A particle in a convex heptagon

The vertices are A(0, 0), B(8, 0), C(10, 1), D(9, 3), E(4, 4), F(3, 4) and G(2, 3). Bound the lowest eigenvalue λ of the continuum −∇² with hard walls.

Bounds are rounded outwards (lower ones down, upper ones up), and mean energies are rounded up. Gaps and errors come from the printed bounds.

Each side has a linear function d that vanishes on it, and a point's distance from it is d/|∇d|.

side | function | length | value at (5, 2) | length/distance
AB | d₁ = y | 8 | 2 | 4
BC | d₂ = 2y + 8 − x | √5 | 7 | 5/7
CD | d₃ = 21 − 2x − y | √5 | 9 | 5/9
DE | d₄ = 24 − x − 5y | √26 | 9 | 26/9
EF | d₅ = 4 − y | 1 | 2 | 1/2
FG | d₆ = x + 1 − y | √2 | 4 | 1/2
GA | d₇ = 3x − 2y | √13 | 11 | 13/11

The area is S = 29, the perimeter P = 23.591, and the last column adds up to Q = 10.341. As 6d₁ + d₄ + d₆ = 25, the inradius is R ≤ 25/(6 + √26 + √2) ≤ 1.998. With j = 2.4048255… the first zero of J₀, the classical inequalities for convex regions give:

name | inequality | bound
Hersch | λ ≥ (π/2R)² | 0.6180
Makai | λ ≥ (πP/4S)² | 0.4082
Faber–Krahn | λ ≥ πj²/S | 0.6264
Pólya–Szegő | λ ≤ j²Q/2S | 1.032
Pólya | λ ≤ (πP/2S)² | 1.633

Next, |∇ψ|² = (∂yψ)² + (∂xψ)². The longest chords in these directions are 4×(0, 1) (between F and (3, 0)) and (28/3)×(1, 0) (between C and (2/3, 1)). On a chord t×v, the squared derivative along v costs at least π²/t², so λ ≥ π²(1/16 + 9/784) ≥ 0.7301.

Barta's bound is the infimum of −∇²φ/φ for a positive φ. With φ = d₁ d₃^0.2 d₄^0.9 d₇^0.6 that ratio is

0.8/d₃² + 2.34/d₄² + 3.12/d₇² + 0.4/(d₁d₃) + 9/(d₁d₄) + 2.4/(d₁d₇) − 2.52/(d₃d₄) + 0.96/(d₃d₇) − 7.56/(d₄d₇).

Exact Bernstein coefficients on 13 triangles show it to be at least 0.576. At (4.2, 2.3), where d = (2.3, 8.4, 10.3, 8.3, 1.7, 2.9, 8), it is 0.5773. This bound is below Faber–Krahn's.

Crouzeix–Raviart elements prove λ₂ ≥ 1.41, so Temple's bound is mean − variance/(1.41 − mean). The trial states are d₁d₂d₃d₄d₅d₆d₇ times a polynomial. The mean energy and variance below belong to the polynomial that is best for Temple, and Rayleigh's upper bound has its own.

degree | terms | mean | variance | Temple | Rayleigh | gap/Rayleigh | time
0 | 1 | 1.317 | 1.57 | no bound | 1.317 | – | 8 ms
1 | 3 | 1.073 | 0.687 | no bound | 1.052 | – | 10 ms
2 | 6 | 0.9950 | 0.503 | no bound | 0.9650 | – | 10 ms
4 | 15 | 0.9683 | 0.389 | 0.0876 | 0.9202 | 90% | 20 ms
6 | 28 | 0.9794 | 0.28184 | 0.3248 | 0.9058 | 64% | 30 ms
8 | 45 | 0.9897 | 0.22083 | 0.4642 | 0.8999 | 48% | 60 ms

Lehmann–Goerisch with 876 quintic finite-element functions gives 0.8940653 ≤ λ ≤ 0.8940669. Measured from the latter, Temple's error at degree 8 is about 74 times Rayleigh's. At G, with 168.7°, ψ grows as r^1.07, but these polynomials as r².